Eight quantum particles joined as a tree with four leaves: bounds from springs

Eight distinguishable particles of mass 1 move in the three-dimensional continuum at zero total momentum. They are bonded along 12, 13, 24, 26, 28, 45, 67, and H = Σpᵢ²/2mᵢ + Σ_bonds v(r), with ħ = 1. Bound the ground-state energy E for v = ln r and v = r³.

Bounds are rounded outwards (lower ones down, upper ones up), and the constants in their formulas in the safe direction. Percentages come from the printed numbers.

If the kinetic energy is at least Σap², with each p conjugate to its bond, then E is at least the sum of the lowest levels e(a) of ap² + v. The naive split divides each particle's 1/2m equally among its bonds. Any springs kr²/2 on the bonds give a split that wastes nothing: if their ground state has ⟨r²⟩ = (3/2)D on a bond, then a = kD²/2 and p = Σₗ⟨rₗ·r⟩pₗ/⟨r²⟩ (optimized Hall–Post). In the tables D, a and e are rounded down in turn, and sums count each bond of a row. For k = 1 the normal modes' z = ω² solve (z − 2)(z² − 3z + 1)²(z² − 6z + 4) = 0, and are 0.382, 0.382, 0.764, 2, 2.62, 2.62, 5.24, so Σω = ΣD ≈ 9.05.
bonds | naive a | D | a
12, 24, 26 | 1/4 + 1/8 = 3/8 | 1.228740 | 0.754900
13, 45, 67 | 1/4 + 1/2 = 3/4 | 1.353389 | 0.915830
28 | 1/8 + 1/2 = 5/8 | 1.302236 | 0.847909

For v = ln r, scaling gives e(a) ≥ 1.04433 + (ln a)/2. The best springs obey k ∝ 1/D, solved by iteration (0.07 s) and rounded.
bond | naive e | e at k = 1 | tuned k | D | a | e
12 (×3) | 0.5539 | 0.90374 | 1 | 1.23623 | 0.76413 | 0.90982
13 (×3) | 0.9004 | 1.00036 | 0.84 | 1.46972 | 0.90723 | 0.99565
28 | 0.8093 | 0.96183 | 0.91 | 1.36059 | 0.84229 | 0.95851
Summing over bonds gives E ≥ 5.1722 (naive), 6.67413 (k = 1) and 6.67492 (tuned k). Parabolas α + 0.291 kr²/2 that touch v lie above it, so envelope theory gives Σα + (3/2)Σω ≤ 1.1292 + 12.9759 × √0.291, and E ≤ 8.1290. A Gaussian with variances sD has ⟨H⟩ ≤ 3.2440/s + 3.5 ln s + 3.6035, so E ≤ 6.8377 at s = 0.927. Write it as exp(−ρ²/4s). Any function of this hyperradius ρ sees at most −0.61791∇² + 7 ln ρ − 6.8830 in 21 dimensions, the operator that reproduces those terms, so E ≤ 6.8100. On a tree, a product of two-body ground states has no cross terms, so E ≤ 7 e(1) ≤ 7.3104, as e(1) ≤ 1.04434.
Thus 6.67492 ≤ E ≤ 6.8100. Relative to ⟨T⟩ = 3.5, the three splits fall short by 47%, 3.9% and 3.9%, and the envelope misses by 38%. Tuning the springs closes under 1% of the gap left at k = 1.

For v = r³, scaling gives e(a) ≥ 3.45056 a^(3/5). The best springs obey k ∝ √D, solved by iteration (0.06 s) and rounded.
bond | naive e | e at k = 1 | tuned k | D | a | e
12 (×3) | 1.915 | 2.91489 | 0.96 | 1.252277 | 0.752734 | 2.90987
13 (×3) | 2.903 | 3.27324 | 1 | 1.354825 | 0.917775 | 3.27741
28 | 2.602 | 3.12535 | 0.98 | 1.316401 | 0.849126 | 3.12804
Summing over bonds gives E ≥ 17.056 (naive), 21.68974 (k = 1) and 21.68988 (tuned k). Parabolas α + 3.2 kr²/2 that touch v lie below it, so envelope theory gives Σα + (3/2)Σω ≥ −4.003 + 13.441 × √3.2, and E ≥ 20.040. A Gaussian with variances sD has ⟨H⟩ ≤ 3.3605/s + 66.674 s^(3/2), so E ≤ 21.763 at s = 0.257. Functions of its hyperradius see at most −0.64010∇² + 0.66926 ρ³ in 21 dimensions, so E ≤ 21.747. On a tree, a product of two-body ground states has no cross terms, so E ≤ 7 e(1) ≤ 24.154, as e(1) ≤ 3.45057.
Thus 21.68988 ≤ E ≤ 21.747. Relative to the best upper bound, the three splits fall short by 22%, 0.26% and 0.26%, and the envelope misses by 7.8%. Tuning the springs closes under 1% of the gap left at k = 1.